Free energy of the Ising model with couplings of both signs on the corner-sharing octahedral lattice with two types of bond

The infinite corner-sharing octahedral lattice has sites A, B and C in each cell (x,y,z). With a bare letter meaning cell 0, the bonds of type 1 are the translates of A–B(−1,0,0), A–B(0,0,−1), A–C(0,−1,0), A–C(0,0,−1), B–C(1,0,0) and B–C(0,−1,0); those of type 2 are the translates of A–B, A–B(−1,0,−1), A–C, A–C(0,−1,−1), B–C and B–C(1,−1,0). Each site has a spin + or −, and δᵢⱼ is 1 for equal spins and 0 otherwise. The Boltzmann weight has a factor (2/3)^δᵢⱼ for each bond of type 1 and (6/5)^δᵢⱼ for each bond of type 2. Up to a shift of the energy's zero, that is H = −ΣJσᵢσⱼ with βJ₁ = −0.203 and βJ₂ = 0.091. Z sums these weights on a box of N sites with free boundaries. Bound p = lim (ln Z)/N, which is −βf per site.

Bounds are rounded outwards (lower ones down, upper ones up). Gaps and percentages come from the printed numbers.

Label sublattices by x + y + z mod 2, and give the states +, − independent probabilities (1/5, 4/5) on A₀, B₀ and C₀; (4/5, 1/5) on A₁, B₁ and C₁. By Gibbs–Bogoliubov, p is at least any state's entropy plus its mean log weight, here 0.5004 + (16/25) ln(2/3) + (34/25) ln(6/5), so p ≥ 0.4888.

Order the sites by z, then y, then x, then letter, and write the weight as a product of one factor W per site, which depends on that site and on a few earlier ones, its shield. Summing over the last site turns its W into a number R(shield), and so on backwards, so each site multiplies Z by between min R and max R. Moving a positive factor from some sites in one W to their translates in another leaves p unchanged, and can make R more even. Each site is numbered 0, and its shield 1, 2, … is the first k of its list, but always includes those before the semicolon, with which it interacts.
A: B(−1,0,0), C(0,−1,0), C(0,0,−1), B(0,0,−1), B(−1,0,−1), C(0,−1,−1); C(1,−1,0), B(0,1,−1), C(1,0,−1), C(0,1,−1), B(1,0,−1), C(−1,0,0)
B: A, C(1,−1,0), C(0,−1,0); C(1,0,−1), B(−1,0,0), B(1,0,−1), B(0,0,−1), C(1,−1,−1), B(1,1,−1), C(1,1,−1), B(0,1,−1), C(2,−1,0)
C: B, A, B(−1,0,0); B(0,1,−1), C(0,1,−1), C(−1,0,0), B(−1,1,−1), C(0,0,−1), C(0,−1,0), C(1,1,−1), B(1,1,−1), C(1,0,−1)
Shield states are listed up to reversing all spins.

With nothing moved, only the sites that interact with site 0 matter.
A: W = (2/3)^(δ₀₁ + δ₀₂ + δ₀₃ + δ₀₄) · (6/5)^(δ₀₅ + δ₀₆). The 32 sums run from R(++−−+−) = 2×0.5333 ≈ 1.067 to R(++++−−) = 0.198 + 1.440 = 1.638.
B: W = (2/3)^δ₀₃ · (6/5)^(δ₀₁ + δ₀₂), so R(+++) = 24/25 + 1 = 49/25, R(++−) = 36/25 + 2/3 = 158/75, R(+−+) = R(+−−) = 4/5 + 6/5 = 2.
C: W = (2/3)^δ₀₃ · (6/5)^(δ₀₁ + δ₀₂), so R(+++) = 24/25 + 1 = 49/25, R(++−) = 36/25 + 2/3 = 158/75, R(+−+) = R(+−−) = 4/5 + 6/5 = 2.
Hence, rounding outwards, 1.066 × 49/25 × 49/25 ≤ e^(3p) ≤ 1.638 × 158/75 × 158/75, and 0.469 ≤ p ≤ 0.662.

At k = 3, move factors from 3,4 of A to 0,1 of C; 3,5 of A to 0,3 of C; 2,3 of C to 0,1 of A; 1,2 of C to 0,1 of B and 4,5 of A to 1,3 of C.
A: W = (2/3)^(δ₀₁ + δ₀₂ + δ₀₃ + δ₀₄) · (6/5)^(δ₀₅ + δ₀₆) · (15/16)^(δ₃₄ − δ₃₅ + δ₄₅) · (18/19)^δ₀₁. The 32 sums run from R(++−−+−) = 0.4737 + 0.5000 = 0.9737 to R(++++−−) = 0.175 + 1.350 = 1.525.
B: W = (2/3)^δ₀₃ · (6/5)^(δ₀₁ + δ₀₂) · (33/32)^δ₀₁, so R(+++) = 99/100 + 1 = 199/100, R(++−) = 297/200 + 2/3 = 1291/600, R(+−+) = 33/40 + 6/5 = 81/40, R(+−−) = 99/80 + 4/5 = 163/80.
C: W = (2/3)^δ₀₃ · (6/5)^(δ₀₁ + δ₀₂) · (16/15)^(δ₀₁ − δ₀₃ + δ₁₃) · (19/18)^δ₂₃ · (32/33)^δ₁₂, so R(+++) = 1.048 + 1.092 = 2.140, R(++−) = 1.4895 + 0.6061 ≈ 2.096, R(+−+) = 0.853 + 1.280 = 2.133, R(+−−) = 1.351 + 0.792 = 2.143.
Hence, rounding outwards, 0.9736 × 199/100 × 2.095 ≤ e^(3p) ≤ 1.526 × 1291/600 × 2.143, and 0.466 ≤ p ≤ 0.651.

Next, arbitrary moved factors are optimized for each side separately, the lower one by a local search. The upper bound is then the Markov entropy decomposition, which replaces the entropy per site by that of a site given its shield. Gaps are relative to Δ = p − 0.4700, the gain over uniformly random states, which is 0.0625 at the midpoint of the best bounds.
k | shield states | p ≥ | p ≤ | gap/Δ | time
3 | 40 | 0.479 | 0.603 | 198% | 0.08 s
4 | 48 | 0.480 | 0.603 | 197% | 0.08 s
5 | 64 | 0.489 | 0.578 | 142% | 0.08 s
6 | 96 | 0.502 | 0.566 | 102% | 0.08 s
8 | 384 | 0.512 | 0.559 | 75% | 0.1 s
10 | 1,536 | 0.517 | 0.551 | 54% | 0.6 s
12 | 6,144 | 0.521 | 0.544 | 37% | 4 s

Adding B(1,0,−1) for B and C(−1,0,0) for C at k = 6 divides the gap by 1.4, while adding C(1,0,−1) for B and B(0,1,−1) for C at k = 4 removes 0.81% of it. The table's lower bounds first beat the product state's at k = 5. The Bethe approximation, 0.5191, lies 3.0% of Δ below the best lower bound. At k = 8, the upper bound is 0.662 with nothing moved, no better with one-site factors, 0.560 with pairs, no better with triples and 0.559 with four-site factors, as with all factors.

The local distribution that attains the k = 12 upper bound has, uncertified, ⟨δᵢⱼ⟩ = 0.324 on type 1 and ⟨δᵢⱼ⟩ = 0.646 on type 2, against 0.320 and 0.680 in the product state. With the weight (6/5)^(δᵢⱼ) changed to w^(δᵢⱼ), the bounds on p are these.
w | product state ≥ | k = 8 ≥ | k = 8 ≤
10/11 | 0.192 | 0.224 | 0.240
11/10 | 0.382 | 0.419 | 0.447
8/7 | 0.425 | 0.460 | 0.495
6/5 | 0.488 | 0.512 | 0.559
5/4 | 0.548 | 0.556 | 0.614
4/3 | 0.650 | 0.627 | 0.707
5/3 | 1.049 | 0.885 | 1.072